Delsarte–Yudin and Cohn–Woo three-point bounds for 37 particles on the sphere S⁵ with the logarithmic repulsion −ln r

N = 37 classical particles lie on the unit sphere in ℝ⁶, and r is the chord between two. The energy E sums −ln r over all 666 pairs, and E₀ is its minimum.

Bounds are rounded outwards (lower ones down, upper ones up). The percentages that pairs and triples leave or close come from the printed bounds, and shares of the slack are rounded so that they add up.

With t = x·y = 1 − r²/2, a pair has f(t) = −½ ln(2 − 2t). The zonal polynomials of S⁵ are P₁ = t, P₂ = (6t² − 1)/5, P₃ = (8t³ − 3t)/5, P₄ = (80t⁴ − 48t² + 3)/35, P₅ = (24t⁵ − 20t³ + 3t)/7, … By the addition theorem, each structure factor S_k = 1 + (2/37) Σ_pairs P_k(t) is a sum of squares. For h = Σ c_k P_k,
E = 684.5 c₀ − 18.5 h(1) + Σ_pairs (f − h) + 18.5 Σ_(k≥1) c_k S_k,
so E₀ ≥ 684.5 c₀ − 18.5 h(1) if h ≤ f and c₁, c₂, … ≥ 0.

Where should h touch f? The uniform moments are ⟨t^j⟩ = 0, 1/6, 0, 1/16, 0, … If S₁ to S_m vanished, a particle's 36 partners would have Σ t^j = 37⟨t^j⟩ − 1 = −1, 31/6, −1, 21/16, −1, … up to j = m. Rule m, the Gauss or Radau quadrature for these sums, puts w partners at each root t of a polynomial. As f's derivatives are nonnegative, its Hermite interpolant there is an h ≤ f. Each has c_k ≥ 0, and proves E₀ ≥ 18.5 Σ w f. The last column is the rule's own 1 + Σ w P_(m+1)(t), which no real configuration can make negative. All entries are calculated from the unrounded t and w.
m | polynomial | t (w) | f(t) | lower bound | S_(m+1)
1 | 36t + 1 | −1/36 (36) | −0.3603 | −240.0 | −6.2
2 | (t + 1)(42t − 5) | −1 (4.72), 0.119 (31.28) | −0.6931, −0.2832 | −224.44 | −5.9
3 | 36t² + 6t − 5 | −0.465 (15.38), 0.299 (20.62) | −0.5376, −0.1693 | −217.538 | −0.98
4 | (t + 1)(40t² + 2t − 5) | −1 (0.75), −0.379 (16.74), 0.329 (18.51) | −0.6931, −0.5074, −0.1468 | −216.982 | 0.66
At m = 5, 16t³ + 24t² − 3 has a root outside (−1, 1). Rule 4 has S₆ = 3.5, S₇ = −0.099, S₈ = 0.68, S₉ = 0.43, S₁₀ = 2.1. Imposing S_k ≥ 0 up to k = 18 gives −216.978.

For an explicit h of degree 4, round the nodes to −1, −0.4, −0.4, 0.3, 0.3 (doubled where h is tangent). Calculated unrounded and shown to 6 decimals, f's divided differences are
order 0: −0.693147, −0.51481, −0.51481, −0.168236, −0.168236
order 1: 0.297229, 0.357143, 0.495105, 0.714286
order 2: 0.099856, 0.197089, 0.313115
order 3: 0.074794, 0.165752
order 4: 0.069967
h = −0.693147 + 0.297229(t + 1) + 0.099856(t + 1)(t + 0.4) + 0.074794(t + 1)(t + 0.4)² + 0.069967(t + 1)(t + 0.4)²(t − 0.3)
= −0.347367 + 0.499875t + 0.263872t² + 0.179745t³ + 0.069967t⁴
= −0.299015 + 0.567279 P₁ + 0.254877 P₂ + 0.112341 P₃ + 0.030611 P₄.
Here f − h = (t + 1)(t + 0.4)²(t − 0.3)² f⁽⁵⁾(ξ)/120 ≥ 0, h(1) = 0.66609 and E₀ ≥ −217.00.

Could real particles follow rule 4? Call its shells A, B, C. The polynomials ℓ_a = Σ ℓ_ak P_k that are 1 on shell a and 0 on the others are 0.0505 + 0.0606 P₁ + 1.0101 P₂, 0.37 − 1.5244 P₁ − 1.8944 P₂, 0.5795 + 1.4637 P₁ + 0.8843 P₂. Sums of their products would be uniform averages, so a pair in shell c, at t, would carry 37 Σ ℓ_ak ℓ_bk P_k(t)/n_k − ℓ_a(1)δ_bc − ℓ_b(1)δ_ac triangles with the other sides a and b, where n_k = 1, 6, 20 counts harmonics. The table uses the unrounded t and ℓ, and takes each triangle on one of its sides.
ab on c | Gram determinant | count
AA on A | −4 | −0.283
AB on A | −1.903 | 0.77
AC on A | −0.45 | −0.739
BB on A | −0.576 | −2.625
BC on A | −0.003 | 18.594
CC on A | −0.434 | 0.659
BB on B | 0.459 | 5.545
BC on B | 0.698 | 10.311
CC on B | 0.557 | 7.372
CC on C | 0.746 | 10.821
The count is negative for AA on A, AC on A and BB on A. The count is positive, although a negative determinant forbids the triangle, for AB on A, BC on A and CC on A.

For three distinct particles x, y, z let u = x·y, v = x·z, p = y·z − uv and q = (1 − u²)(1 − v²). The zonal polynomials of the azimuths about x become Q₀ = 1, Q₁ = p, Q₂ = (5p² − q)/4, Q₃ = (7p³ − 3pq)/4, Q₄ = (21p⁴ − 14p²q + q²)/8, Q₅ = (33p⁵ − 30p³q + 5pq²)/8, … Averaged over triples, M_k[i, j] = 35⟨u^i v^j Q_k⟩ + ⟨u^(i+j) (1 − u²)^k⟩ is positive semidefinite, by the same addition theorem, and the Gram determinant requires q ≥ p². A semidefinite program adds this up to total degree D, and interval arithmetic verifies its bound.
D | moments | nearest shells t (w) with w > 0.06, uncertified | lower bound | seconds
8 | 40 | −1 (0.2), −0.91 (0.9), −0.37 (16.6), 0.23 (0.6), 0.33 (17.8) | −216.947 | 0.2
10 | 66 | …, −0.83 (0.6), −0.39 (13.5), −0.25 (3.3), 0.33 (18), 0.55 (0.1) | −216.910 | 0.8
12 | 101 | …, −0.69 (1), −0.45 (3.8), −0.33 (12.4), 0.19 (1.2), 0.34 (17) | −216.896 | 3.4
14 | 146 | …, −0.63 (1.6), −0.35 (15.1), −0.12 (0.6), 0.2 (1.8), 0.34 (16.4) | −216.884 | 3.6
16 | 203 | …, −0.38 (9.3), −0.3 (6), 0.09 (0.9), 0.33 (10.7), 0.36 (6.7) | −216.877 | 21

The best of 1000 numerical descents has, numerically, 6 kinds of site (10 + 10 + 10 + 5 + 1 + 1), with t from −1 to 0.471. Its verified energy gives −216.877 ≤ E₀ ≤ −216.765. Random positions average −194.25, so the correlation energy (the amount that the upper bound saves) is 22.52. Pairs alone leave 0.95% of the correlation energy. Triples close 14.6% of that at D = 8, 31.9% at D = 10, 38.5% at D = 12, 44.1% at D = 14 and 47.4% at D = 16, leaving 0.50%.

At D = 10 the gain over pairs (uncertified) falls to 91% without M₀, 14% without M₁, 37% without M₂ and 24% without M₃. It stays above 95% without any one of q ≥ p², M₄ and M₅. At D = 16, S₁ to S₈ are 0, 0.00036, 0, 0.066, 0.78, 3.1, 0.29, 0.69 in the relaxed optimum (where 0 means under 10⁻⁴) and 0, 0.0018, 0.0075, 0.11, 0.82, 2.9, 0.26, 0.79 in the trial. On the trial, the certificate's slack comes from penalized triangles (30%), M₃ (25%), M₂ (19%), M₄ (11%), M₁ (6%), M₇ (6%) and smaller terms (3%). No pair's slack can exceed the gap, so interval bounds on it show that a ground state has every r ≥ 0.28.